Second-order bounds on the quadrupole moment Θ_xx of InH₃

InH₃ is trigonal planar, in the yz plane with one bond along z. It has In–H = 1.74 Å. Ĥ is the Coulomb Hamiltonian of 6 electrons (18 more are frozen) in 11 orbitals: 3a₁′² 3e′⁴ of Hartree–Fock (RHF) in def2-TZVP (whose core potential replaces a further 28 electrons, not counted in the labels), and the span of their 8 most occupied MP2 natural virtuals. Its rounded integrals define a finite-basis problem, not the continuum one. Energies are in Eh, with totals counted from E(RHF) = −190.914 Eh. The Fock levels are 3a₁′ −0.559, 3e′ −0.405, 2a₂″ 0.237, 4a₁′ 0.326, 4e′ 0.452, 5e′ 0.607 and 2e″ 0.654. Percentages are uncertified weights of vectors in excitations i → a of the RHF determinant (only the largest are listed).

ψ is the lowest of 2361 ¹A₁ states (in C₂v), and A is the quadrupole moment Θ_xx, ½Σq(3x² − r²) over all charges q, about the centre of nuclear charge (in ea₀²). Operators are projected on these states. Enclose ⟨A⟩ in ψ with a width quadratic in the error of the trial states φ: the normalized Møller–Plesset wavefunctions through a given order. A sharp floor under the second level may be used. Bounds are rounded outwards. Widths are taken from the printed bounds; other table entries, intermediate steps and diagnostics use unrounded values.

As exceptions, shares of the width and ratios quoted in the text come from the printed numbers. The bound s on the sine of φ's angle to ψ is rounded up.

The one-electron matrix of A has the rounded eigenvalues −0.96, −0.17, 0.77 (×2), 1.67 (×2), 4.36 (×2), 5.76, 7.91 (×2), and the nuclei and frozen electrons add −15.91. Filling the unrounded ones from either end with 3 pairs gives A₋ = −16.7 ≤ A ≤ A₊ = 27.3. The second ¹A₁ level (75% 3e′ → 4a₁′), rounded down, is β = 0.427. A verified Cholesky factorization of Ĥ − β plus a rank-one term proves that only ψ lies below it (this step needs the whole matrix, and is not timed below). Let E and a be the means in φ, r = (Ĥ − E)φ, σ = ‖r‖ and f = (A − a)φ. By Temple and Eckart, the sine of φ's angle to ψ is at most s = σ/√(σ² + (β − E)²).

For x ⊥ φ, subtracting [Ĥ, |x⟩⟨φ| − |φ⟩⟨x|] from A leaves ⟨A⟩ unchanged since ψ is an eigenstate (the hypervirial theorem). In φ, the mean becomes a′ = a − 2⟨r, x⟩ and the spread ρ = ‖f − Kx‖, where K is Ĥ − E projected off φ. Splitting ψ along and across φ then puts ⟨A⟩ between a′ ∓ 2sρ + s²(A∓ − a′ ∓ 2σ‖x‖), and solving Kx ≈ f removes the term linear in s.

Order 3 has E = −0.0632 and σ = 0.01650, so s = 0.01650/√(0.01650² + 0.4902²) ≈ 0.0337. It has a = 5.9344, ‖f‖ = 6.290 and ⟨r, f⟩ = 0.00834. On f, K has mean 0.72617 and root mean square 0.73562, so the best multiple is x = (0.72617/0.73562²) f = 1.34 f, with ρ = 6.290×√(1 − (0.72617/0.73562)²) ≈ 1.00. With x minimizing ρ among m vectors f, Kf, …:
m | ms | ρ | ‖x‖ | a′ | 2sρ | lower | upper
0 | – | 6.29 | 0 | 5.9344 | 0.423 | 5.48 | 6.39
1 | 16 | 1.00 | 8.44 | 5.9120 | 0.0676 | 5.81 | 6.01
2 | 35 | 0.381 | 8.79 | 5.9093 | 0.0256 | 5.85 | 5.96
4 | 57 | 0.0693 | 8.90 | 5.9076 | 0.00466 | 5.877 | 5.937
8 | 82 | 0.00459 | 8.90 | 5.9075 | 0.000309 | 5.881 | 5.933
16 | 110 | 9.39×10⁻⁶ | 8.90 | 5.9074 | 6.32×10⁻⁷ | 5.881 | 5.932

At m = 8 the bounds are 5.9075 − 0.000309 − 0.00113×(22.61 + 0.29) and 5.9075 + 0.000309 + 0.00113×(21.39 + 0.29). The two terms in ρ are then 1.2% of the width, against 93% at m = 0. The last x is 38% 3a₁′ → 4a₁′, 28% 3e′ → 5e′ and 28% 3e′ → 4e′, and its largest contributions to a′ − a are −0.011 (3a₁′ → 4a₁′), −0.0029 (3e′² → 4a₁′²) and −0.0023 (3e′² → 4a₁′ 4e′).

Diagonalization gives 5.90714, from which these errors are counted. Each row uses the first m within 15% of its best width, and the last column divides its width by 0.198, the distance from RHF's 6.105 to the uncertified true 5.907 (A₋ or A₊ marks a bound no better than that):
φ | dimension | σ | s | error of a | of the last a′ | width at m = 0 | m used | lower | upper | relative width
RHF | 1 | 0.282 | 0.551 | 0.20 | 0.070 | 30 | 2 | −4 | 16 | 100
order 1 | 98 | 0.0943 | 0.192 | 0.15 | 0.0075 | 6.7 | 4 | 4.9 | 6.9 | 10
order 2 | 1275 | 0.0386 | 0.0786 | 0.068 | 0.0014 | 2.4 | 4 | 5.75 | 6.06 | 1.6
order 3 | 2361 | 0.0165 | 0.0337 | 0.027 | 0.00029 | 0.91 | 8 | 5.881 | 5.933 | 0.26
order 4 | 2361 | 0.00702 | 0.0144 | 0.010 | 5.7×10⁻⁵ | 0.38 | 8 | 5.9024 | 5.9118 | 0.047
order 6 | 2361 | 0.00124 | 0.00253 | 0.0013 | 2.2×10⁻⁶ | 0.065 | 8 | 5.90698 | 5.90730 | 0.0016

From order 1 to order 6, s falls 76-fold, the plain width 100-fold and the corrected one 6200-fold. The RHF value, 6.105455, is first excluded by order 2, and order 6 proves that correlation in this space lowers ⟨A⟩ by 0.19815 to 0.19848 ea₀². ⟨A⟩ is positive, as order 1 is the first to prove. Of the uncertified shift, −0.198, changes of occupation (chiefly 3a₁′ −0.027, 3e′ −0.078, 4a₁′ +0.037, 4e′ +0.035 and 2e″ +0.013) supply −0.106. The other −0.092 is off-diagonal, A_pq times the density matrix, with its largest term from 3a₁′–4a₁′ (2×2.92×(−0.0197) ≈ −0.12).

Changing In–H from 1.74 Å, with new orbitals, order 6 gives:
In–H | RHF | range | s | m | ρ | a′ | lower | upper
1.50 Å | 5.62 | [−13, 22.1] | 0.0012 | 16 | 2.4×10⁻⁶ | 5.456260 | 5.456237 | 5.456281
2.00 Å | 6.67 | [−22.5, 32.4] | 0.0076 | 8 | 0.0084 | 6.4038 | 6.4019 | 6.4054
2.30 Å | 7.34 | [−31.3, 39.4] | 0.028 | 8 | 0.025 | 6.841 | 6.810 | 6.869

So ⟨A⟩ rises at each step from 1.50 Å to 2.30 Å.